Stretching zero-point energy of isobutyryl chloride

Consider the 7 bonds to hydrogen of isobutyryl chloride (SMILES CC(C)C(=O)Cl), with the dihedral O–C–C–H near 130°, leaving out all other motion: 1 is C–H (1.104 Å, a = 1.96 Å⁻¹); 2 is C–H (1.101 Å, a = 1.93 Å⁻¹); 3 is C–H (1.100 Å, a = 1.93 Å⁻¹); 4 is C–H (1.101 Å, a = 1.93 Å⁻¹); 5 is C–H (1.099 Å, a = 1.92 Å⁻¹); 6 is C–H (1.101 Å, a = 1.93 Å⁻¹); 7 is C–H (1.102 Å, a = 1.93 Å⁻¹). With Δrᵢ a bond's extension and aᵢ its Morse parameter, let xᵢ = aᵢΔrᵢ ∈ ℝ, pᵢ = −i∂/∂xᵢ and yᵢ = 1 − exp(−xᵢ). Wilson's kinetic matrix and B3LYP/def2-SVP force constants, rounded and without couplings under 0.4%, give symmetric matrices g and f. In cm⁻¹, H = p·gp + y·fy, with

p·gp = 69.7p₁² + 67.5(p₂² + p₃² + p₄² + p₆² + p₇²) + 66.8p₅² − 3.3(p₂p₃ + p₂p₄ + p₅p₆ + p₅p₇) − 3.2(p₃p₄ + p₆p₇),
y·fy = 33800y₁² + 35900(y₂² + y₆²) + 36100y₃² + 36000y₄² + 36800y₅² + 35600y₇² + 300(y₂y₃ + y₆y₇) + 310y₃y₄.

Bound its lowest eigenvalue E. All claims are about this model, not about experiment.

Bounds, including any figure marked "at least", are rounded outwards (lower ones down, upper ones up); within lower bounds, ε and d·η/2 are rounded up, and the bonds' energies down. The percentages below come from the printed numbers.

Uncoupled, each bond would be a Morse oscillator with energy √(gᵢᵢfᵢᵢ) − gᵢᵢ/4, in all 1517.456 + 1539.804 + 1544.134 + 1541.971 + 1551.178 + 1539.804 + 1533.286 = 10767.633. Since |2gᵢⱼpᵢpⱼ| ≤ ε(gᵢᵢpᵢ² + gⱼⱼpⱼ²) for ε = |gᵢⱼ|/√(gᵢᵢgⱼⱼ), and likewise for f, paying for the cross terms leaves the shares (1, 0.95, 0.951, 0.951, 0.95, 0.951, 0.951) of the gᵢᵢ and (1, 0.995, 0.99, 0.995, 1, 0.995, 0.995) of the fᵢᵢ. So E ≥ 1517.45 + 1497.43 + 1498.6 + 1500.32 + 1512.31 + 1498.21 + 1491.87 = 10516.19, and with one quantum in bond 7 the next level is at least 13403.65.

Completing a square with any vector field F(x) gives p·gp ≥ div F − F·g⁻¹F. Take F = N(y − η) for a matrix N with diagonal d, so that div F = Σdᵢ(1 − yᵢ), and put η = f⁻¹d/2. What remains is a quadratic form, and

E ≥ tr N − d·η/2 whenever f − Nᵀg⁻¹N ⪰ 0.

For N = diag(1534.8, 1521.2, 1529.4, 1524.1, 1529, 1521.8, 1515.3) that matrix has the pivots 3.57, 1580, 1080, 6.15, 1760, 1120, 1.83, and E ≥ 10675.6 − 113.60. The choice N = √(gf) makes the matrix vanish. Its trace is half the sum of the harmonic frequencies 3043.0, 3049.4, 3069.8, 3136.8, 3148.5, 3153.4, 3168.1, which before their rounding is at least 10884.483. It has d = (1534.88, 1556.40, 1560.69, 1558.57, 1567.64, 1556.41, 1549.89) and η = (0.0227, 0.0216, 0.0214, 0.0216, 0.0213, 0.0216, 0.0217), whose unrounded values give d·η/2 ≤ 118.040.

From above, take the product of exp(−bᵢ(1 − mᵢ)xᵢ + bᵢyᵢ), with b = (22.02, 23.06, 23.13, 23.09, 23.47, 23.06, 22.97) and means ⟨y⟩ = m = (0.0227, 0.0216, 0.0214, 0.0216, 0.0213, 0.0216, 0.0217). Its energy is 5324.91 (kinetic) + 5325.02 (variances) + 118.13 (m·fm). Ritz's method multiplies it by polynomials in y. Each distance below is to the best opposite bound, 10766.455870 or 10766.455872, relative to the anharmonic correction 118.040.

method | bound | distance | time
N diagonal | ≥ 10562.00 | 173% | 30 ms
N on bonds that meet (19 entries) | ≥ 10766.443 | 0.011% | 30 ms
N full (49 entries) | ≥ 10766.443 | 0.011% | 10 ms
degree 0 (1 function) | ≤ 10768.1 | 1.4% | 40 ms
degree 2 (36 functions) | ≤ 10766.480 | 0.020% | 40 ms
degree 4 (330 functions) | ≤ 10766.455912 | 3.6×10⁻⁵% | 60 ms
degree 6 (1716 functions) | ≤ 10766.455872 | 1.7×10⁻⁶% | 100 ms

Temple's inequality, with the variance 0.002444 at degree 6 and the next level's bound 13403.65, gives E ≥ 10766.455870. That beats the full N. So 10766.455870 ≤ E ≤ 10766.455872 for isobutyryl chloride, and the uncoupled value is too high by at least 1.1.

Forcing some entries of N to zero, and maximizing its trace again, shows what the 5 kinds of pair with the largest |NᵢⱼNⱼᵢ| are worth; the loss is the fall in the lower bound. Couplings are relative to the geometric mean of the diagonal, and the correlation of the y's is the Ritz state's.

pairs | bonds | in g | in f | correlation | loss
(5,6) | C–H, C–H | −0.025 | 0 | −0.012 | 38
(5,7) | C–H, C–H | −0.025 | 0 | −0.012 | 38
(2,4) | C–H, C–H | −0.024 | 0 | −0.012 | 37
(2,3) | C–H, C–H | −0.024 | 0.004 | −0.014 | 31
(3,4) | C–H, C–H | −0.024 | 0.004 | −0.014 | 30

For other masses, recalculate the full N, and the Ritz value at degree 6 with b and m adapted to the new g. A deuteron on bond 1 makes g₁₁ = 37.6 and 10366.920 ≤ E ≤ 10366.933. A deuteron on bond 2 makes g₂₂ = 36.37 and 10359.895 ≤ E ≤ 10359.909. A deuteron on bond 3 makes g₃₃ = 36.37 and 10358.701 ≤ E ≤ 10358.715. A deuteron on bond 4 makes g₄₄ = 36.37 and 10359.325 ≤ E ≤ 10359.339. A deuteron on bond 5 makes g₅₅ = 35.99 and 10356.836 ≤ E ≤ 10356.850. A deuteron on bond 6 makes g₆₆ = 36.37 and 10359.901 ≤ E ≤ 10359.915. A deuteron on bond 7 makes g₇₇ = 36.37 and 10361.635 ≤ E ≤ 10361.649. In this model deuterium therefore prefers bond 5 (C–H), by at least 1.8 cm⁻¹.

Gaps and ratios use the printed bounds unless stated. Intermediate decimals and uncertified values are each rounded from full precision. The final lower bound is from Temple's inequality.